How a potential on Cl5 polarizes the rest of chloroprene

Chloroprene, C₄H₅Cl, is the planar all-trans zigzag CH₂–C(Cl)–CH–CH₂, numbered 1 to 4 in that order, with Cl5 on C2. Its chain bonds lie in the yz plane at ±30° to +y, with the even atoms towards +z, and all its angles are 120°. It has C1–C2 = 1.35, C2–C3 = 1.47, C3–C4 = 1.35, C2–Cl5 = 1.75 and C–H = 1.09 Å. Ĥ is the Coulomb Hamiltonian of 6 π electrons (40 more are frozen) in 5 orbitals: π₁² π₂² π₃² of Hartree–Fock (RHF) in cc-pVDZ, and the 2 virtual π combinations closest to the STO-3G space. Its rounded integrals define a finite-basis problem, not the continuum one. Energies are in Eh, with totals counted from E(RHF) = −613.849 Eh. The Fock levels are π₁ −0.523 (53% on Cl5), π₂ −0.417 (40% on Cl5), π₃ −0.328 (35% on C1), π₄ 0.201 (34% on C1) and π₅ 0.358 (34% on C3). Percentages are uncertified weights of orbitals on atoms and, below, of vectors in excitations i → a of the RHF determinant (only the largest are listed).

ψ is the lowest of 50 ¹A′ states (in Cs), with energy E₀. Let O_b be the number of π electrons on atom b, in Löwdin-orthogonalized projections of the valence STO-3G functions. Adding −εO_a to Ĥ, where a is Cl5, changes ⟨O_b⟩ by εR_b to first order. Bound R_b, first when b is C3. Bounds are rounded outwards. Widths are taken from the printed bounds; other table entries, intermediate steps and diagnostics use unrounded values.

As an exception, the self-response's ratio to the uncoupled one comes from the printed numbers. Its range is rounded outwards.

R_b = 2⟨f|K⁻¹|g⟩, where K = Ĥ − E₀, and f and g are the parts of O_aψ and O_bψ orthogonal to ψ. An untimed diagonalization, then verified, supplies ψ and the gap in K ⪰ Δ for each symmetry in which f has a part:
symmetry | states | lowest state | Δ | f consists of | ‖f‖ | ‖g‖ | ⟨f, g⟩
¹A′ | 49 | 25% π₂ → π₄ | 0.332 | 30% π₁ → π₅ and 22% π₂ → π₅ | 0.1893 | 0.5816 | −0.0007

For any x and y, with residuals r = f − Kx and s = g − Ky, J = ⟨f, y⟩ + ⟨x, s⟩ is off by ⟨r|K⁻¹|s⟩. As ‖2K⁻¹ − 1/Δ‖ ≤ 1/Δ, R_b lies in 2J + (⟨r, s⟩ ± ‖r‖‖s‖)/Δ (Barnsley–Robinson). With x = y = 0 this is (−0.0006910 ± 0.1893×0.5816)/0.332 ≈ [−0.34, 0.33]. Taking x = f/ω, with f's mean excitation energy ω = 0.547, and y likewise, gives −0.0021 + (0.001225 ± 0.03596×0.08128)/0.332 ≈ [−0.008, 0.011]. Later rows make J stationary in larger spaces: the span of O_cψ over all atoms c, or excitations of the determinant. Widths are relative to the uncertified R_b = 0.00188.
x and y | dimension | ms | 2J | centre shift | ± | R_b | relative width | R_a
x = y = 0 | 0 | 1 | 0 | −0.002 | 0.332 | [−0.34, 0.33] | 35600% | [0.00, 0.22]
x ∝ f, y ∝ g | 1 | 1 | −0.0021 | 0.0037 | 0.0088 | [−0.008, 0.011] | 1010% | [0.1309, 0.1388]
span of all O_cψ | 4 | 1 | −0.00011 | 0.00164 | 0.00396 | [−0.0025, 0.0055] | 426% | [0.1321, 0.1381]
singles | 6 | 1 | 0.003 | −0.002 | 0.082 | [−0.09, 0.09] | 9570% | [0.115, 0.183]
up to doubles | 27 | 1 | 0.003 | −0.002 | 0.059 | [−0.06, 0.07] | 6910% | [0.124, 0.164]
up to triples | 43 | 1 | 0.00194 | −0.00018 | 0.000262 | [0.00149, 0.00203] | 29% | [0.1347, 0.1368]

The 4 vectors made from the correlated ψ give an interval 16 times narrower than the 27 excitations of the determinant.

For all atoms, beside the uncertified sum over uncoupled RHF orbitals:
b | bonds from Cl5 | ⟨f, g⟩ | uncoupled | x ∝ f, y ∝ g | span of all O_cψ | up to triples | first of all the trial spaces to fix the sign
Cl5 | 0 | 0.0358 | 0.101 | [0.1309, 0.1388] | [0.1321, 0.1381] | [0.1347, 0.1368] | x ∝ f, y ∝ g
C2 | 1 | −0.0216 | −0.019 | [−0.056, −0.035] | [−0.0473, −0.0397] | [−0.0447, −0.0430] | x ∝ f, y ∝ g
C1 | 2 | −0.0118 | −0.079 | [−0.089, −0.067] | [−0.0833, −0.0748] | [−0.0801, −0.0788] | x ∝ f, y ∝ g
C3 | 2 | −0.0007 | −0.004 | [−0.008, 0.011] | [−0.0025, 0.0055] | [0.00149, 0.00203] | up to triples
C4 | 3 | −0.0018 | 0.0004 | [−0.025, −0.005] | [−0.0180, −0.0102] | [−0.01445, −0.01390] | x ∝ f, y ∝ g

Alternation of the sign with the number of bonds provably fails at C1. The uncoupled estimate has the wrong sign at C3. By the best bounds on R_a, the self-response is 1.33 to 1.36 times the uncoupled one.